Combining N-representability conditions on a budget: 6 electrons in 6 orbitals of gallane with its Ga–H2, Ga–H3 and Ga–H4 bonds stretched to 2.45 Å

Gallane (GaH₃, SMILES [GaH3]), with its Ga–H2, Ga–H3 and Ga–H4 bonds stretched from 1.57 to 2.45 Å. We keep 6 electrons in 6 delocalized RHF/def2-SVP orbitals, named by their main parts, and freeze the other 28. Filled in the mean field: 1 = σ(Ga–H2) + σ(Ga–H3) + σ(Ga–H4), 2 = σ(Ga–H2) − σ(Ga–H3) − σ(Ga–H4), 3 = σ(Ga–H3) − σ(Ga–H4). Empty: 4 = s(Ga) − s(H2) − s(H3) − s(H4), 5 = σ*(Ga–H3) − σ*(Ga–H4), 6 = σ*(Ga–H3) + σ*(Ga–H4).

H = Σ h_pq E_pq + ½ Σ (pq|rs)(E_pq E_rs − δ_qr E_ps), where E_pq = a_p†a_q + b_p†b_q, and a and b annihilate up and down electrons. Our bounds are for this finite model, defined by these rounded integrals, with h_pq = h_qp, (pq|rs) = (qp|rs) = (rs|pq) and all others zero. Repulsion integrals under 15 were replaced by their mean field. All energies are in millihartree.
h11 = −1701, h22 = −1449, h33 = −1449, h44 = −1391, h55 = −1295, h66 = −1295, h14 = −153, h26 = 44, h35 = −44
(11|11) = 302, (11|22) = 249, (11|33) = 249, (11|44) = 263, (11|55) = 285, (11|66) = 285, (22|22) = 305, (22|33) = 204, (22|44) = 265, (22|55) = 225, (22|66) = 276, (33|33) = 305, (33|44) = 265, (33|55) = 276, (33|66) = 225, (44|44) = 288, (44|55) = 267, (44|66) = 267, (55|55) = 302, (55|66) = 257, (66|66) = 302
(12|12) = 64, (13|13) = 64, (14|14) = 52, (15|15) = 40, (16|16) = 40, (23|23) = 50, (24|24) = 81, (25|25) = 20, (26|26) = 60, (34|34) = 81, (35|35) = 60, (36|36) = 20, (45|45) = 74, (46|46) = 74, (56|56) = 22
(11|14) = 45, (11|26) = −29, (11|35) = 29, (22|12) = 53, (22|24) = −59, (22|26) = 38, (22|46) = −55, (33|12) = −53, (33|24) = 59, (33|35) = −38, (33|46) = 55, (44|26) = 21, (44|35) = −21, (55|12) = −20, (55|14) = 27, (55|24) = 32, (55|26) = −23, (55|46) = 24, (66|12) = 20, (66|14) = 27, (66|24) = −32, (66|35) = 23, (66|46) = −24
(12|24) = −54, (12|26) = 24, (12|35) = 24, (12|46) = −64, (13|23) = −53, (13|25) = 24, (13|34) = −54, (13|36) = −24, (13|45) = 64, (13|56) = 20, (14|26) = −43, (14|35) = 43, (15|34) = 24, (16|24) = −24, (23|25) = −23, (23|34) = 59, (23|36) = 23, (23|45) = −55, (23|56) = −25, (24|26) = −35, (24|35) = −35, (24|46) = 64, (25|34) = −35, (25|36) = −18, (25|45) = 31, (26|35) = −22, (26|46) = −31, (34|36) = 35, (34|45) = −64, (34|56) = −32, (35|46) = −31, (36|45) = −31, (45|56) = 24

What is the best lower bound on the energy E of the lowest singlet that we can find, if the conditions that we add to P, Q and G may cost 2000 in all? The variational 2-RDM (two-electron reduced density matrix) lower bound, or bootstrap, is a semidefinite program. Its unknowns are the one- and two-body moments (expectation values), and it minimizes ⟨H⟩ under conditions that the true state meets. The moments that it finds, the minimizer, need not be those of any state. They can be taken real, and averaged over spin rotations and the changes of orbitals' signs that leave H unchanged. We start with the sum rules ⟨N⟩ = 6, ⟨E_pq N⟩ = 6⟨E_pq⟩ and ⟨S²⟩ = 0, and with ⟨O†O⟩ ≥ 0 for every O that removes two electrons (the P condition), adds two (Q) or moves one (G).

For orbital 1, say, α1 = a1†a1, β1 = b1†b1, α1′ = 1 − α1, n1 = E11, m1 = 2 − n1, S1 is its spin, and z1, s1 and d1 project on zero, single and double occupation. A configuration lists the number of electrons in each orbital. The upper bound comes from a truncated configuration-interaction (CI) trial state, here multireference CISD (up to two electrons moved from 222000, 220200 or 202200), at −5939.002. Its main configurations, with their weights rounded down, are 222000 78.2%, 220200 5.0%, 202200 5.0%, 211110 2.8%, 202101 1.4%, 220101 1.4%. We build several such states with the help of full CI, which is affordable here, and pick one with a small error. Full CI also guides the search, by showing how much is left to gain. Numbers are computed in floating point unless they are called proved. Proved bounds are rounded outwards. Unproved energies and gains can be off by 1 in their last digit, as we round them so that they add up. Working uses the printed numbers, an expectation value given without working uses the unrounded moments, and a 0 may be a small number rounded.

P, Q and G give −5960.308, which leaves a gap of 21.306. We show a few of the moments, rounded, in units of 10⁻³. We mostly pick ones that differ a lot from the trial state's, or that a test below depends on.
moment | meaning | trial state | minimizer
d5 | orbital 5 doubly occupied | 10 | 37
d6 | orbital 6 doubly occupied | 10 | 35
z1 | orbital 1 empty | 5 | 34
m1n5 | holes in orbital 1 times electrons in orbital 5 | 23 | 138
n5n6 | electrons in orbital 5 times electrons in orbital 6 | 6 | 119
S4·S6 | spin correlation of orbital 4 and orbital 6 | −30 | −33
E41E62 | electrons from orbital 1 to orbital 4 and from orbital 2 to orbital 6 | 167 | 237
Against the trial state, the minimizer changes the terms of H that move no electrons by +26.92. Among the others, it saves most on moving two electrons from orbitals 1 and 2 to orbitals 4 and 6 (−7.84), then a pair from orbital 1 to orbital 5 (−6.84), then two electrons from orbitals 1 and 3 to orbitals 4 and 5 (−6.75).
With K = n4 + n5 + n6 electrons excited, ⟨K(K − 1)⟩/⟨K⟩ would be 1 for double excitations alone. It is 1.11 in the trial state and 2.04 in the minimizer, whose excitations come in larger bunches.

Erdahl's T1 condition is ⟨O†O + OO†⟩ ≥ 0 for any sum O of products of three annihilators. The three-body terms cancel. T2 is like T1, but for products of a creator followed by two annihilators. The negative eigenvalues of the whole T1 matrix, over spin orbitals, add up to −1244 in those units, with most weight on products of the orbitals 135 (6%), 126 (6%), 136 (5%) and 156 (5%). Those of T2 add up to −5500, led by 4†15 (2%), 4†16 (2%), 5†26 (2%) and 6†25 (2%).

To find the numbered tests, we scan thousands of simple inequalities at the minimizer, and pick a few that it breaks, favouring short ones with a large estimated gain.

(1) X = α4 + α6 − β6 takes integer values, so X(X − 1) ≥ 0.
⟨½X(X − 1)⟩ = ⟨β6 + α4α6 − α4β6 − α6β6⟩ = 51 + 20 − 42 − 35 = −6, which is impossible. The trial state gives 4.6.

(2) This tests the amplitude for moving two electrons from orbitals 1 and 2 to orbitals 4 and 6 with the T2 operators u = b1†a1a4, v = b5†a1a3 and w = b6†a1a2, writing (u,v) for ⟨u†v + vu†⟩.
(u,u) = ⟨α1β1′α4 + α1′β1α4′⟩ = ⟨α1′ − α1′β1′ − α1′α4 + β1′α4⟩ = 45 − 34 − 30 + 18 = −1, which is already impossible
(v,v) = ⟨α1α3β5′ + α1′α3′β5⟩ = ⟨1 − α1′ − α3′ − β5 + α1′α3′ + α1′β5 + α3′β5⟩ = 1000 − 45 − 110 − 52 + 23 + 37 + 38 = 891
(w,w) = ⟨α1α2β6′ + α1′α2′β6⟩ = ⟨1 − α1′ − α2′ − β6 + α1′α2′ + α1′β6 + α2′β6⟩ = 1000 − 45 − 114 − 51 + 25 + 37 + 38 = 890
(u,v) = ⟨−a4†b5†b1a3⟩ = 60
(u,w) = ⟨−a4†b6†b1a2⟩ = −61
(v,w) = ⟨−a3†b6†b5a2⟩ = −1
For O = 14u − v + w, (O,O) = 196(−1) + 891 + 890 − 28(60) + 28(−61) − 2(−1) = −1801, which is impossible. The trial state gives 1056.

(3) W = S4·S5 − S1·S5 vanishes unless orbital 5 has an unpaired electron. If only orbital 4 has one too, W ≥ −¾, and if only 1 has, W ≥ −¼. If both have, W is 0 in the quartet and ±½√3 in the doublets. So, rounding down, W ≥ −⅞ s5.
⟨⅞ s5 + S4·S5 − S1·S5⟩ = ⅞(31) + (−31) − 7 ≈ −10.9, which is impossible. The trial state gives 10.2. Mixing in 10.9/21.1 ≈ 52% of the trial state would repair it, so alone it can close at most that much of the gap.

Braces limit O to some orbitals. Three sets in braces give the orbitals for each of O's three factors. Doublet or quartet limits O to that spin. We can ask that a few orbitals have a positive reduced density matrix, with only the electron numbers and spins that the other orbitals can complete. Its higher moments are new unknowns, shared with any other condition on those orbitals.
A condition's cost is its number of Lagrange multipliers: one for an equation or inequality, and r(r + 1)/2 for each spin block with r rows, which makes 2034 for P, Q and G. Its least eigenvalue is that of its matrix at the current minimizer, in the moments' units, with a row for each distinct product of operators. Its gain is the rise in the bound when we add it and solve again. A density matrix has a row for each allowed state. Higher moments are chosen to make the least eigenvalue as large as possible, even where kept conditions share them.
These are the candidates, each tried on its own. Some come from the tests. The others are of types drawn at random, with any orbitals picked from many choices for a large estimated gain, at this minimizer or at the one with another candidate added.
condition | cost | least eigenvalue | gain
(a) (3) alone | 1 | – | 0.157
(b) (2) with any coefficients | 6 | −8.8 | 0.689
(c) quartet T1 | 210 | −13 | 4.715
(d) T1 on {1,2,4,6} | 220 | −24 | 3.888
(e) density matrices of {1,2,6}, {1,4,6}, {1,5,6} and {2,4,6} | 420 | −1.3 | 4.689
(f) quartet T2 on {3,4,5}†{2,4,5,6}{3,4,5,6} | 465 | −14 | 3.108
(g) T1 on {3,5}{1,4,6}{1,2,4,6} | 543 | −33 | 9.133
(h) density matrix of {1,2,4,6} | 860 | −0.80 | 9.041

Do the gains add? We try some pairs.
conditions | cost | sum of their gains | gain together
(a) and (e) | 421 | 4.846 | 4.719
(a) and (f) | 466 | 3.265 | 3.108
(a) and (h) | 861 | 9.198 | 9.042
(b) and (d) | 226 | 4.577 | 4.190
(b) and (e) | 426 | 5.378 | 4.689
(c) and (d) | 430 | 8.603 | 6.715
(c) and (e) | 630 | 9.404 | 7.542
(c) and (f) | 675 | 7.823 | 5.324
(d) and (e) | 640 | 8.577 | 5.508
(d) and (f) | 685 | 6.996 | 5.565
(e) and (f) | 885 | 7.797 | 6.037
(e) and (h) | 1280 | 13.730 | 9.137
Of these pairs, (e) and (h) overlap most, by 4.593. No pair gains much more than its parts.

These are all the combinations that fit the budget and leave no room for another candidate.
conditions | cost | sum of their gains | gain together
(a), (b), (c), (d), (e), (f) and (g) | 1865 | 26.379 | 12.120
(a), (b), (c), (d), (e) and (h) | 1717 | 23.179 | 11.092
(a), (b), (c), (d), (f) and (h) | 1762 | 21.598 | 11.225
(a), (b), (c), (d), (g) and (h) | 1840 | 27.623 | 13.484
(a), (b), (c), (e), (f) and (h) | 1962 | 22.399 | 11.238
(a), (b), (d), (e), (f) and (h) | 1972 | 21.572 | 9.912
(a), (b), (e), (g) and (h) | 1830 | 23.709 | 12.997
(a), (b), (f), (g) and (h) | 1875 | 22.128 | 13.093
We keep (a), (b), (c), (d), (g) and (h). Adding up the separate gains would have made the same choice.

The gap is now 7.822. What is still wrong with the minimizer? The unit is now 10⁻⁴.
moment | meaning | trial state | minimizer
n5 | electrons in orbital 5 | 684 | 877
m1m3 | holes in orbital 1 times holes in orbital 3 | 167 | 441
m3n5 | holes in orbital 3 times electrons in orbital 5 | 793 | 1207
E41E62 | electrons from orbital 1 to orbital 4 and from orbital 2 to orbital 6 | 1671 | 1958
E51E43 | electrons from orbital 1 to orbital 5 and from orbital 3 to orbital 4 | −273 | −505
Against the trial state, the minimizer changes the terms of H that move no electrons by +16.90. Among the others, it saves most on moving two electrons from orbitals 1 and 3 to orbitals 4 and 5 (−3.09), then two electrons from orbitals 1 and 2 to orbitals 4 and 6 (−2.36), then a pair from orbital 3 to orbital 5 (−2.08).
⟨K(K − 1)⟩/⟨K⟩ is 1.30, against 1.11 in the trial state.

The negative eigenvalues of T1 add up to −903, led by 335 (14%), 244 (9%), 235 (7%) and 135 (7%). Those of T2 add up to −4492, led by 4†35 (8%), 5†35 (5%), 3†14 (4%) and 3†24 (3%).

T2′ extends T2 by letting each of its two squares add its own single annihilators, on any of the same orbitals, to O.
Leaving out each addition in turn would lose 0.000, 0.000, 0.487, 0.000, 2.414 and 1.772. So T1 on {1,2,4,6}, for one, could now be dropped. For comparison, P, Q and G would leave 6.344 with all of T1 at a cost of 2695, or 4.120 with all of T2′ at a cost of 30201.

For the conditions that we kept, the Lagrange multipliers write H as a constant plus terms with nonnegative expectation values (a sum-of-squares certificate, too long to print). Rounding them and the trial state, checking in exact arithmetic and rounding the result outwards proves −5946.825 ≤ E ≤ −5939.001.
Evaluating the certificate in the trial state shows where the remaining gap is, rounded so as to add up: 0.472 in P, 1.374 in Q, 2.930 in G, 0.221 in quartet T1, 1.434 in T1 on {3,5}{1,4,6}{1,2,4,6} and 1.391 in the density matrix of {1,2,4,6}. The other conditions have under 0.001 each. Full CI gives −5942.482, so 3.480 of the gap is the trial state's own error.